Stark shift of BrPO at 60 kV/cm

Treat BrPO as a rigid rotor with principal axes a, b and c, ignoring nuclear spin. Its calculated dipole (B3LYP/def2-TZVPPD) is 0.19 D along the a axis and 1.83 D along the b axis. With no angular momentum about the field, a state is a function of the field's direction n = (x, y, z) in the frame (a, b, c). In GHz, with its rounded rotational constants, a coupling of 0.5034 per D·kV/cm and L = −i n×∇ on the unit sphere,

H = 31.7 L_x² + 2.66 L_y² + 2.46 L_z² − 5.7x − 55.3y.

Bound its lowest eigenvalue E, and how well 60 kV/cm orients the dipole. All claims are about this model, not about experiment.

Bounds, including derived ones and any figure marked "at least", are rounded outwards (lower ones down, upper ones up), and the field term's minimum is rounded down. Gaps and percentages come from the printed bounds.

The field term alone gives E ≥ −55.5930. To use the kinetic energy, take Barta's bound E ≥ min Hψ/ψ with ψ = exp(k·n). The linear part of this local energy is (5.12k_x − 5.7)x + (34.16k_y − 55.3)y, when k_z = 0, and the rest is −31.7(n×k)_x² − 2.66(n×k)_y² − 2.46(n×k)_z². Cancelling the linear part, with k ≈ (1.11, 1.62, 0), proves E ≥ −86.4, worse than before. The better choice k = (0, 0.8, 0) has

Hψ/ψ ≈ −5.7x − 27.972y − 1.574x² − 20.288z².

Add 20.29(x² + y² + z² − 1), which is zero, and complete the squares:

18.72(x − 0.1523)² + 20.29(y − 0.6893)² + 0.002z² − 30.365.

Done in exact fractions, this gives E ≥ −30.37.

From above, k = (0.3, 1.2, 0) has |⟨n⟩| = coth 2|k| − 1/(2|k|) = 0.61007, with |k| = 1.2369, and energy (0.61007/1.2369)(2.56·0.3² + 17.08·1.2² − 5.7·0.3 − 55.3·1.2). Hence E ≤ −21.3.

For a convergent ladder, keep the spherical harmonics up to J, and within the rest replace the field term by its minimum, about −55.5930. That lowers H and leaves only shell J + 1 coupled; higher shells lie above 2.46(J + 2)(J + 3) − 55.5930. At J = 0 the coupled levels solve E = −5.7²/[3(−50.47 − E)] − 55.3²/[3(−21.43 − E)], the rest of shell 1 lies at −21.23, and the bound is the least of all these.

J | lower | Ritz (upper) | gap/|E| | time
0 | −52 | 0 | 228% | 5 ms
1 | −45 | −19 | 114% | 5 ms
2 | −30.3 | −22.2 | 36% | 5 ms
3 | −22.89 | −22.73 | 0.70% | 6 ms
4 | −22.7837 | −22.7788 | 0.022% | 6 ms
5 | −22.78143 | −22.78129 | 0.00061% | 9 ms
6 | −22.781379 | −22.781375 | 1.8×10⁻⁵% | 10 ms
7 | −22.781378 | −22.781377 | 4.4×10⁻⁶% | 10 ms

So the exponentials miss E by 33% from below and 6.5% from above, and the ladder passes them at J = 2 and J = 2. Second-order perturbation theory, −(5.7²/5.12 + 55.3²/34.16)/3 = −31.96, is too low by at least 9.1. Harmonic libration about the field, with quanta 16.54 and 59.08, gives half their sum less 55.5930, or −17.78, too high by at least 5.0. Taken alone, the dipole along a gives [−1.7140, −1.7139] and the dipole along b gives [−22.392, −22.391]; their sum is too low by at least 1.3.

E is concave in the field, and its slope against the relative field is −√(5.7² + 55.3²)⟨cos⟩, for the angle between dipole and field. At 59.4 and 60.6 kV/cm it is at least −22.4253 and −23.1388, against at most −22.7813 midway. So (−22.4253 + 22.7813)/0.01 ≤ √(5.7² + 55.3²)⟨cos⟩ ≤ (−22.7813 + 23.1388)/0.01, and for BrPO ⟨cos⟩ lies in [0.6403, 0.6431]. The last Ritz state has ⟨n⟩ = (0.136, 0.631, 0), uncertified, for a dipole along (0.103, 0.995, 0). The next eigenvalue of this H, 5.12 above E without a field, lies in [−9.564294, −9.564293] by the last row's matrices, which is 13.2170 to 13.2171 above it.

Gaps and ratios use the printed bounds unless stated. Intermediate decimals and uncertified values are each rounded from full precision. The comparisons with E use the table's best bounds, which are tighter than the worked exponentials'.